Dicke model of 20 + 4 + 50 qubits with a direct dipole coupling

Qubits with Pauli matrices X, Y, Z form groups of N = 20, 4 and 50, and Σₛ sums over group s. They couple to an untruncated mode through q = a + a† and yₛ = ΣₛXᵢ/√Nₛ. In units of a's quantum,
H = a†a + 0.125Σ₁Zᵢ + 0.75Σ₂Zᵢ + 2Σ₃Zᵢ + 0.2qy₁ + 0.25qy₂ + 0.6qy₃ + 0.5y₁y₃.
Enclose the ground energy E over all spin sectors, and ⟨q²⟩.

Bounds are rounded outwards (lower ones down, upper ones up), and product states' energies are rounded up. Gaps come from the printed numbers.

With |A|² = A†A, a†a = |a − a†|²/4 + q²/4 − 1/2, so the commuting coordinates x = (q, y₁, y₂, y₃) have the potential xᵀKx/4, with K = [1, 0.4, 0.5, 1.2; 0.4, 0, 0, 1; 0.5, 0, 0, 0; 1.2, 1, 0, 0]. The qubits' splittings are Δ = 0.25, 1.5, 4. If each group were an oscillator (Holstein–Primakoff), the squared frequencies would be the eigenvalues of diag(1, 0.25, 1.5, 4)(K + diag(0, 0.25, 1.5, 4)), so z⁴ − 19.3125z³ + 48.278125z² − 17.0271875z − 0.09 = 0 and z ≈ −0.00521, 0.429, 2.45, 16.4. A negative root means that ⟨X⟩ = 0 is unstable at large N, so there is no estimate. A product state with ⟨X⟩ = 0.386, 0.061, −0.045, and each mode in its best Gaussian state, gives E ≤ −105.5081. Ritz's method on 3185 permutation-symmetric states about ⟨X⟩ = 0 gives E ≤ −105.7194, a gain of C ≈ 0.211.

From below, subtract |A|²/4 for one operator A on each mode and each qubit, as if the ground state were a Gaussian in x.
For a: A = (a − a†) + 0.819q + 0.193y₁ + 0.223y₂ + 0.25y₃. Its commutator leaves (0.819 − 1)/2 = −0.0905.
For a qubit of group 1: A = −icY + 0.535(X − y₁/√20) + (0.088q + 0.159y₁ − 0.009y₂ + 0.107y₃)/√20. Its own X has the weight 0.535 + (0.159 − 0.535)/20 = 0.5162, so c = 0.25/0.5162 ≈ 0.484308 makes the commutator supply 0.125Z. In the sum over the group, Σ(X − y/√N)² = N − y² and its cross terms cancel, so the group costs 20(c² + 0.535²)/4 ≤ 2.6039.
For a qubit of group 2: A = −icY + 1.237(X − y₂/√4) + (0.269q − 0.026y₁ + 1.215y₂ − 0.012y₃)/√4. Its own X has the weight 1.237 + (1.215 − 1.237)/4 = 1.2315, so c = 1.5/1.2315 ≈ 1.21803, and the cost is 4(c² + 1.237²)/4 ≤ 3.0138.
For a qubit of group 3: A = −icY + 2.003(X − y₃/√50) + (0.498q + 0.47y₁ − 0.02y₂ + 1.983y₃)/√50. Its own X has the weight 2.003 + (1.983 − 2.003)/50 = 2.0026, so c = 4/2.0026 ≈ 1.997403, and the cost is 50(c² + 2.003²)/4 ≤ 100.0204.
Let W's rows be the linear forms in x that end each A. What is left of K is
K + diag(0, 0.535², 1.237², 2.003²) − WᵀW = [0.00113, 0.000875, 0.00128, 0.001528; 0.000875, 0.002119, −0.000618, 0.002415; 0.00128, −0.000618, 0.003734, −0.000547; 0.001528, 0.002415, −0.000547, 0.005627].
That is positive semidefinite, with the nonzero pivots 0.0011, 0.0014, 4.9e-4, 8.4e-4, so E ≥ −0.0905 − 2.6039 − 3.0138 − 100.0204 = −105.7286.

With more digits, and with parts of W left out:
restriction | lower bound | gap/C | time
no x in the mode's A (adiabatic) | −106.092 | 1.8 | 20 ms
W diagonal | −107.177 | 6.9 | 20 ms
no q in the qubits' A | −106.099 | 1.8 | 20 ms
no y in the mode's A | −105.837 | 0.56 | 20 ms
no restriction | −105.7250 | 0.027 | 20 ms

Re-optimized squares give H + 0.05q² ≥ −105.6554 and H − 0.05q² ≥ −105.8192. Subtracting E ≤ −105.7194 and dividing shows 1.28 ≤ ⟨q²⟩ ≤ 1.996 in the ground state, where a's vacuum has 1.

With one thing changed, and C taken afresh in each row:
change | product state's ⟨X⟩ | its energy | oscillator estimate | E | gap/C
mode–qubit couplings × 0.25 | 0.071, 0, −0.011 | −105.5000 | unstable | [−105.5979, −105.5955] | 0.025
× 0.5 | 0.149, 0.003, −0.023 | −105.5001 | unstable | [−105.6186, −105.6159] | 0.023
× 0.75 | 0.245, 0.015, −0.035 | −105.5012 | unstable | [−105.6571, −105.6538] | 0.022
× 1.5 | 0.912, 0.905, 0.368 | −107.991 | unstable | [−108.305, −108.187] | 0.60
× 2 | 0.994, 0.989, 0.834 | −139.687 | unstable | [−139.925, −139.746] | 3.0
each N × 4 | 0.386, 0.061, −0.045 | −422.032 | unstable | [−422.259, −422.233] | 0.13
each N × 20 | 0.386, 0.061, −0.045 | −2110.163 | unstable | [−2110.392, −2110.359] | 0.17